Two-mode Dicke model of 50 + 20 qubits with a direct dipole coupling

Qubits with Pauli matrices X, Y, Z form groups of N = 50 and 20, and Σₛ sums over group s. They couple to two untruncated modes through q = a + a†, q′ = b + b† and yₛ = ΣₛXᵢ/√Nₛ. In units of a's quantum,
H = a†a + 4b†b + 0.5Σ₁Zᵢ + 2Σ₂Zᵢ + 0.5qy₁ + 0.2qy₂ − 0.2q′y₁ + 0.3q′y₂ + 0.5y₁y₂.
Enclose the ground energy E over all spin sectors, and ⟨q²⟩.

Bounds are rounded outwards (lower ones down, upper ones up), and product states' energies are rounded up. Gaps come from the printed numbers.

With |A|² = A†A, a†a = |a − a†|²/4 + q²/4 − 1/2, so the commuting coordinates x = (q, q′, y₁, y₂) have the potential xᵀKx/4, with K = [1, 0, 1, 0.4; 0, 4, −0.4, 0.6; 1, −0.4, 0, 1; 0.4, 0.6, 1, 0]. The qubits' splittings are Δ = 1, 4. If each group were an oscillator (Holstein–Primakoff), the squared frequencies would be the eigenvalues of diag(1, 4, 1, 4)(K + diag(0, 0, 1, 4)), so z⁴ − 34z³ + 308.96z² − 406.24z − 37.4784 = 0 and z ≈ −0.0865, 1.68, 13.9, 18.5. A negative root means that ⟨X⟩ = 0 is unstable at large N, so there is no estimate. A product state with ⟨X⟩ = 0.5, −0.138, and each mode in its best Gaussian state, gives E ≤ −65.261. Ritz's method on 19968 permutation-symmetric states about ⟨X⟩ = 0 gives E ≤ −65.475, a gain of C ≈ 0.214.

From below, subtract |A|²/4 for one operator A on each mode and each qubit, as if the ground state were a Gaussian in x.
For a: A = (a − a†) + 0.796q + 0.006q′ + 0.72y₁ + 0.061y₂. Its commutator leaves (0.796 − 1)/2 = −0.102.
For b: A = 2(b − b†) + 0.013q + 1.992q′ − 0.209y₁ + 0.155y₂. Its commutator leaves (3.984 − 4)/2 = −0.008.
For a qubit of group 1: A = −icY + 1.079(X − y₁/√50) + (0.591q − 0.085q′ + 0.635y₁ + 0.182y₂)/√50. Its own X has the weight 1.079 + (0.635 − 1.079)/50 = 1.07012, so c = 1/1.07012 ≈ 0.93447 makes the commutator supply 0.5Z. In the sum over the group, Σ(X − y/√N)² = N − y² and its cross terms cancel, so the group costs 50(c² + 1.079²)/4 ≤ 25.469.
For a qubit of group 2: A = −icY + 2.013(X − y₂/√20) + (0.12q + 0.153q′ + 0.437y₁ + 1.995y₂)/√20. Its own X has the weight 2.013 + (1.995 − 2.013)/20 = 2.0121, so c = 4/2.0121 ≈ 1.9880, and the cost is 20(c² + 2.013²)/4 ≤ 40.022.
Let W's rows be the linear forms in x that end each A. What is left of K is
K + diag(0, 0, 1.079², 2.013²) − WᵀW = [0.002534, 0.001203, 0.001872, 0.002467; 0.001203, 0.001266, −0.000878, 0.001109; 0.001872, −0.000878, 0.007966, 0.00109; 0.002467, 0.001109, 0.00109, 0.011274].
That is positive semidefinite, with the nonzero pivots 0.0025, 6.9e-4, 0.0021, 0.0085, so E ≥ −0.102 − 0.008 − 25.469 − 40.022 = −65.601.

With more digits, and with parts of W left out:
restriction | lower bound | gap/C | time
no x in the modes' A (adiabatic) | −67.803 | 11 | 20 ms
W diagonal | −68.157 | 13 | 20 ms
no q or q′ in the qubits' A | −65.750 | 1.3 | 20 ms
no y in the modes' A | −65.883 | 1.9 | 20 ms
no restriction | −65.574 | 0.46 | 20 ms

Re-optimized squares give H + 0.05q² ≥ −65.265 and H − 0.05q² ≥ −66.598. Subtracting E ≤ −65.475 and dividing shows 4.2 ≤ ⟨q²⟩ ≤ 22.46 in the ground state, where a's vacuum has 1.

With one thing changed, and C taken afresh in each row:
change | product state's ⟨X⟩ | its energy | oscillator estimate | E | gap/C
mode–qubit couplings × 0.25 | 0, 0 | −65.000000 | −65.064528 | [−65.064328, −65.064249] | 0.0012
× 0.5 | 0, 0 | −65.00000 | −65.09874 | [−65.09829, −65.09812] | 0.0017
× 0.75 | 0, 0 | −65.00000 | −65.17378 | [−65.17176, −65.17084] | 0.0054
× 1.5 | 0.905, −0.097 | −74.755 | unstable | [−74.976, −74.840] | 1.6
× 2 | 0.971, 0.18 | −95.508 | unstable | [−95.697, −95.600] | 1.1
each N × 4 | 0.5, −0.138 | −261.047 | unstable | [−261.364, −261.234] | 0.70
each N × 20 | 0.5, −0.138 | −1305.235 | unstable | [−1305.554, −1305.420] | 0.72